The saturation field of the spin-½ Heisenberg bond-alternating chain with four-spin exchange

Each cell n ∈ ℤ has spins aₙ and bₙ of length ½ (ħ = 1), and

H = H₀ − h Sᶻ_total, with H₀ = Σₙ [aₙ·bₙ + 0.5 bₙ·aₙ₊₁ − 0.4 [(aₙ·bₙ)(aₙ₊₁·bₙ₊₁) + (bₙ·aₙ₊₁)(bₙ₊₁·aₙ₊₂)]].

Bracket h_sat, the least h at which the polarized state is a ground state.

Bounds and percentage ranges are rounded outwards (lower ends down, upper ends up). Excesses come from the printed numbers.

The polarized state has ⟨H₀⟩ = 1/4 + 0.5 × 1/4 − 2 × 0.4 × 1/16 = 0.325 per cell. A magnon (one spin lowered by a step) of momentum k costs an eigenvalue of h + T, where the Hermitian matrix T has

T_aa = −0.55, T_bb = −0.55, T_ab = 0.4 + 0.15 e^(−ik).

With u = cos k, det(h + T) = h² − 1.1h − 0.12u + 0.12. This is h(h − 1.1) at k = 0 and (h − 0.8)(h − 0.3) at k = π. Over all k, the largest root in h occurs at k = 0. Below it a magnon lowers the energy, so h_sat ≥ h₁ = 1.1, where det(h + T) = −0.12(u − 1).

N magnons that change H₀ by E prove h_sat ≥ −E/N. On Bloch sums of the magnon pairs a₁a₂, a₁b₂, b₁a₂ and b₁b₂ with momentum 0, H₀ changes by [[−1.3, 0.5, 0.5, −0.2], [0.5, −1.2, −0.1, 0.5], [0.5, −0.1, −0.9, 0.5], [−0.2, 0.5, 0.5, −1.3]], with lowest level at most −2.3468, so h_sat ≥ 1.1734, above h₁. Each row below limits the span from the first magnon to the last, in sites ordered a₁, b₁, a₂, …, which cramps the larger N.

N | greatest span | states | momentum | mean span | h_sat ≥ | above h₁?
2 | 48 | 96 | 0 | 2.3 | 1.2532 | yes
3 | 24 | 552 | 0 | 4.8 | 1.2861 | yes
4 | 16 | 1120 | 0 | 7.3 | 1.3053 | yes
5 | 12 | 990 | 0 | 9.5 | 1.3136 | yes
6 | 12 | 1584 | 0 | 10.6 | 1.2948 | yes

The five magnons favour a₁a₂a₃b₄b₅ (2.7%), a₁a₂b₃b₄b₅ (2.7%) and a₁a₂a₃a₄b₅ (2.2%), with the rest spread over other configurations. A matrix-product state of bond dimension 16 has ⟨H₀⟩ ≤ −0.78242 and ⟨Sᶻ⟩ ≥ 0.18946 per cell, which gives h_sat ≥ (0.325 + 0.78242)/(1 − 0.18946) ≥ 1.3662.

From above, H is the sum of the translates of

K = (1/2) (a₁·b₁ + a₂·b₂) + (1/4) (b₁·a₂ + b₂·a₃) − (2/5) [(a₁·b₁)(a₂·b₂) + (b₁·a₂)(b₂·a₃)] − h[(1/3) (aᶻ₁ + aᶻ₂ + aᶻ₃) + (1/2) (bᶻ₁ + bᶻ₂)],

whose polarized state lies below all its states with 1, 2, 3 and 4 magnons beyond h ≈ 1.269, 1.6281, 1.213 and 0.323 respectively (no larger number needs more than the highest of these), so h_sat ≤ 1.629. Longer runs of sites, and added terms that cancel between translates, give these upper bounds:

best cluster tried of each length | equal shares | best terms added | excess over 1.3662 | time
a₁…a₃ | 1.629 | 1.446 | 5.8% | 0.07 s
a₁…b₃ | 1.585 | 1.399 | 2.4% | 0.09 s
a₁…a₄ | 1.538 | 1.397 | 2.3% | 0.2 s
a₁…b₄ | 1.481 | 1.387 | 1.5% | 0.4 s
a₁…a₅ | 1.519 | 1.384 | 1.3% | 3 s

So 1.3662 ≤ h_sat ≤ 1.384, which exceeds h₁ by 24.2 to 25.9%. The lower bound comes from the matrix-product state, and the upper from the row a₁…a₅, by separate certificates that are not printed.

With coupling g on (aₙ·bₙ)(aₙ₊₁·bₙ₊₁) + (bₙ·aₙ₊₁)(bₙ₊₁·aₙ₊₂), and 2, 3 and 4 magnons kept within spans of only 32, 16 and 10 sites, which can understate or hide their binding:

g | h₁ | reached at | from 2 to 4 magnons | best upper bound on a₁…b₄
−0.2 | 1.3 | k = 0 | 1.3233 (N = 3) | 1.3475
−0.6 | 0.9 | k = 0 | 1.3209 (N = 4) | 1.4540
−0.8 | 0.7 | k = 0 | 1.3477 (N = 4) | 1.5345
−1.2 | 0.4 | k = π | 1.4122 (N = 4) | 1.7093
−1.6 | 0.2 | k = π | 1.4830 (N = 4) | 1.8949